Ranking 4 shapes of H₆⁵⁺

Shape I: Sites 1–6 are fixed at (0,2,2), (1,1,1), (1,1,3), (2,0,2), (2,2,0) and (2,2,4), in units of 1.6/√3.
Shape II: Sites 1–6 are fixed at (0,0,1), (1,1,0), (2,0,1), (2,2,1), (3,1,0) and (4,2,1), in units of 1.6/√3.
Shape III: Sites 1–6 are fixed at (0,0,0), (0,0,2), (0,2,0), (1,1,1), (2,0,0) and (2,2,2), in units of 1.6/√3.
Shape IV: Sites 1–6 are fixed at (0,0,0), (0,0,2), (0,2,0), (1,1,1), (2,0,2) and (2,2,2), in units of 1.6/√3.
Each site holds a proton. An electron in ℝ³ has H = −½Δ − Σ Zᵢ/rᵢ in atomic units, Zᵢ being the 6 charges and rᵢ its distances to them. How do I, II, III and IV rank by the ground energy E, and by E + U with the nuclear repulsion U?

Bounds are rounded outwards (lower ones down, upper ones up). Differences and the percentage come from the printed bounds.

First, each one's point group, its repulsion, and the upper bound from an atomic orbital exp(−Zᵢrᵢ) on the best site:
I (C₂v): U = 6/1.6 + 1/√(10.24/3) + 5/√(20.48/3) + 2/√(28.16/3) + 1/√(40.96/3) is in [7.128353, 7.128354]. Site 2 feels the potential 3/1.6 + 1/1.85 + 1/3.06 ≈ 2.74, and gives E ≤ −3.00.
II (C₂): U = 6/1.6 + 4/√(10.24/3) + 2/√(20.48/3) + 2/√(28.16/3) + 1/√(51.2/3) is in [7.575381, 7.575382]. Site 2 is as in I.
III (C₃v): U = 5/1.6 + 3/√(10.24/3) + 6/√(20.48/3) + 1/3.2 is in [7.357694, 7.357695]. Site 4 feels the potential 5/1.6 ≈ 3.13, and gives E ≤ −3.29.
IV (Cs): U = 5/1.6 + 4/√(10.24/3) + 4/√(20.48/3) + 2/3.2 is in [7.445994, 7.445995]. Site 4 is as in III.

By Lieb's monotonicity theorem, E can't fall if none of the 15 distances shrinks. No matching of equal nuclei does that for any two of I, II, III and IV.

Write E = −k²/2. Relative to −½Δ + k²/2, each k/rᵢ has the eigenvalue 1/n on the nth shell of Sturmians (hydrogen orbitals with exponent k) about its site. Raising these to 1/(N+1) past shell N can only strengthen the attraction, and dropping them only weaken it, so finite matrices enclose E (Birman–Schwinger). The table has these enclosures, and how many of the 6 pairs they order.
N | I | II | III | IV | by E | by E+U | time
2 | [−4.03, −2.28] | [−4.11, −2.46] | [−4.06, −2.38] | [−4.07, −2.39] | 0 | 0 | 40 ms
4 | [−3.49, −3.27] | [−3.65, −3.44] | [−3.61, −3.47] | [−3.62, −3.46] | 0 | 2 | 60 ms
6 | [−3.454, −3.419] | [−3.616, −3.583] | [−3.588, −3.562] | [−3.590, −3.564] | 3 | 6 | 0.2 s
8 | [−3.447, −3.432] | [−3.610, −3.596] | [−3.582, −3.569] | [−3.584, −3.571] | 5 | 6 | 0.7 s
10 | [−3.4444, −3.4367] | [−3.6074, −3.6004] | [−3.5798, −3.5733] | [−3.5816, −3.5751] | 5 | 6 | 2.4 s

N = 10 leaves open III/IV in E. The ground state is invariant under its point group, and the same shells give a floor ρ under the second invariant level. So an invariant Gaussian trial function with variance σ² has Temple's E ≥ ⟨H⟩ − σ²/(ρ − ⟨H⟩).
III: 244 functions (10 s) give E ≤ ⟨H⟩ ≤ −3.5774739 and σ² ≤ 5.20×10⁻⁵; with ρ = −2.69, E(III) ≥ −3.5774739 − 5.20×10⁻⁵/0.8874739 ≥ −3.577533.
IV: 390 functions (11 s) give E ≤ ⟨H⟩ ≤ −3.5792984 and σ² ≤ 7.04×10⁻⁵; with ρ = −2.66, E(IV) ≥ −3.5792984 − 7.04×10⁻⁵/0.9192984 ≥ −3.579375.

With the best bounds above, the differences in E are IV − II in [0.0210, 0.0282], III − IV in [0.00176, 0.00191] and I − III in [0.1330, 0.1409]. So II < IV < III < I. The widest enclosure is 4.9% of the least difference between II and I, 0.156. The single orbitals wrongly put III below II and IV below II. The differences in E + U are III − I in [0.0885, 0.0963], IV − III in [0.08639, 0.08654] and II − IV in [0.1012, 0.1084]. So I < III < IV < II.